The magnetization curve of the spin-(½, 3/2) XX chain with single-ion anisotropy

Each cell n ∈ ℤ has spins aₙ and bₙ of lengths ½ and 3/2 (ħ = 1), and

H = H₀ − h Sᶻ_total, with H₀ = Σₙ [aˣₙbˣₙ + aʸₙbʸₙ + bˣₙaˣₙ₊₁ + bʸₙaʸₙ₊₁ + (bᶻₙ)²].

Bound M, the ground state's Sᶻ per cell, for h ≥ 0.

Bounds on energies, M and h are rounded outwards (lower ones down, upper ones up). Widths come from the printed bounds.

Let e(h) be the ground-state energy per cell. At h = 2.25, the translates of

K = aˣ₂bˣ₂ + aʸ₂bʸ₂ + bˣ₁aˣ₂ + bʸ₁aʸ₂ + 0.5 (bᶻ₁)² + 0.5 (bᶻ₂)² − 2.25 aᶻ₂ − 1.125 bᶻ₁ − 1.125 bᶻ₂

add up to H. The lowest sectors of K begin at −2.009 for total Sᶻ = ½ (7 states), −2.679 for 3/2 (5), −(17 + √673)/16 ≈ −2.684 for 5/2 (3) and −2.25 for 7/2 (1). So e(2.25) ≥ −2.684.

Below, L ≤ e comes in the same way from clusters of up to eight spins, with optimized weights. These are separate certificates, which are not printed, and L(2.25) = −2.642 improves on the bound from K. A matrix-product state with ⟨H₀⟩ ≤ ε and magnetization m (both rounded safely) gives e ≤ U = ε − hm, rounded up. Reversing all spins shows that M ≥ 0 for h > 0. A ground state at h is a trial state at h′, so (h′ − h)M ≤ U(h) − L(h′), and the best h′ on each side gives the last column. A cluster certificate proves M = 2 for h > 3.001.

h | ε | m | U | L | proved M
0 | −1.2166 | 0 | −1.2166 | −1.245 | within ±0.17
0.25 | −1.1992 | 0.1394 | −1.234 | −1.258 | 0 to 0.32
0.5 | −1.1464 | 0.2801 | −1.2864 | −1.314 | 0.11 to 0.45
0.75 | −1.0569 | 0.4233 | −1.3743 | −1.398 | 0.24 to 0.60
1 | −0.9279 | 0.5705 | −1.4984 | −1.522 | 0.40 to 0.75
1.25 | −0.754 | 0.7249 | −1.6601 | −1.684 | 0.55 to 0.88
1.5 | −0.5096 | 0.9019 | −1.8624 | −1.88 | 0.71 to 1.02
1.75 | −0.3583 | 1 | −2.1083 | −2.12 | 0.91 to 1.05
2 | −0.3583 | 1 | −2.3583 | −2.37 | 0.95 to 1.14
2.25 | 0.0357 | 1.1829 | −2.6258 | −2.642 | 1.02 to 1.34
2.5 | 0.4988 | 1.3779 | −2.9459 | −2.959 | 1.21 to 1.53
2.75 | 1.054 | 1.5891 | −3.316 | −3.327 | 1.42 to 1.74
3 | 2.25001 | 2 | −3.74999 | −3.75001 | 1.69 to 2
3.25 | 2.25 | 2 | −4.25 | −4.25 | 2

The trial states stay at m ≈ 1 (1/2 of saturation) from h = 1.75 to 2, but with U − L up to 0.0117 there, M is held only loosely. The trial state at h = 1.75 has, averaged over n, ⟨aᶻₙ⟩ = 0.316, ⟨bᶻₙ⟩ = 0.684, ⟨aˣₙbˣₙ + aʸₙbʸₙ⟩ = −0.514, ⟨bˣₙaˣₙ₊₁ + bʸₙaʸₙ₊₁⟩ = −0.514 and ⟨(bᶻₙ)²⟩ = 0.670.

At h = 2, the rows 1.5 and 2.25 give (−1.88 + 2.3583)/0.5 ≤ M ≤ (−2.3583 + 2.642)/0.25. That interval depends on the cluster (a run of sites in the order a₁, b₁, a₂, …) as follows.

best of up to three clusters of each length, by the sum of both L | L(1.5) | L(2.25) | M(2) | width, as a part of saturation | time
b₁a₂b₂ | −2.019 | −2.684 | 0.67 to 1.31 | 32% | 0.05 s
a₁…b₂ | −1.935 | −2.681 | 0.84 to 1.30 | 23% | 0.09 s
b₁…b₃ | −1.913 | −2.66 | 0.89 to 1.21 | 16% | 0.2 s
a₁…b₃ | −1.893 | −2.649 | 0.93 to 1.17 | 12% | 0.5 s
a₁…a₄ | −1.886 | −2.646 | 0.94 to 1.16 | 11% | 0.7 s
first table (up to 8 spins) | −1.88 | −2.642 | 0.95 to 1.14 | 9.5% | 3 s

The rounded table can't prove an exactly flat plateau, but it limits how wide one can be. A state of magnetization M has ⟨H₀⟩ ≥ L + hM for every row of the first table. To be a ground state it must lie at or below every trial energy, which is possible only between the fields listed here for chosen values of M.

M | ⟨H₀⟩ ≥ | lowest h | highest h
0 | −1.245 | 0 | (−1.1992 + 1.245)/0.1394 ≤ 0.33
1 | −0.37 | (−0.37 + 0.5096)/(1 − 0.9019) ≥ 1.42 | (0.0357 + 0.37)/(1.1829 − 1) ≤ 2.22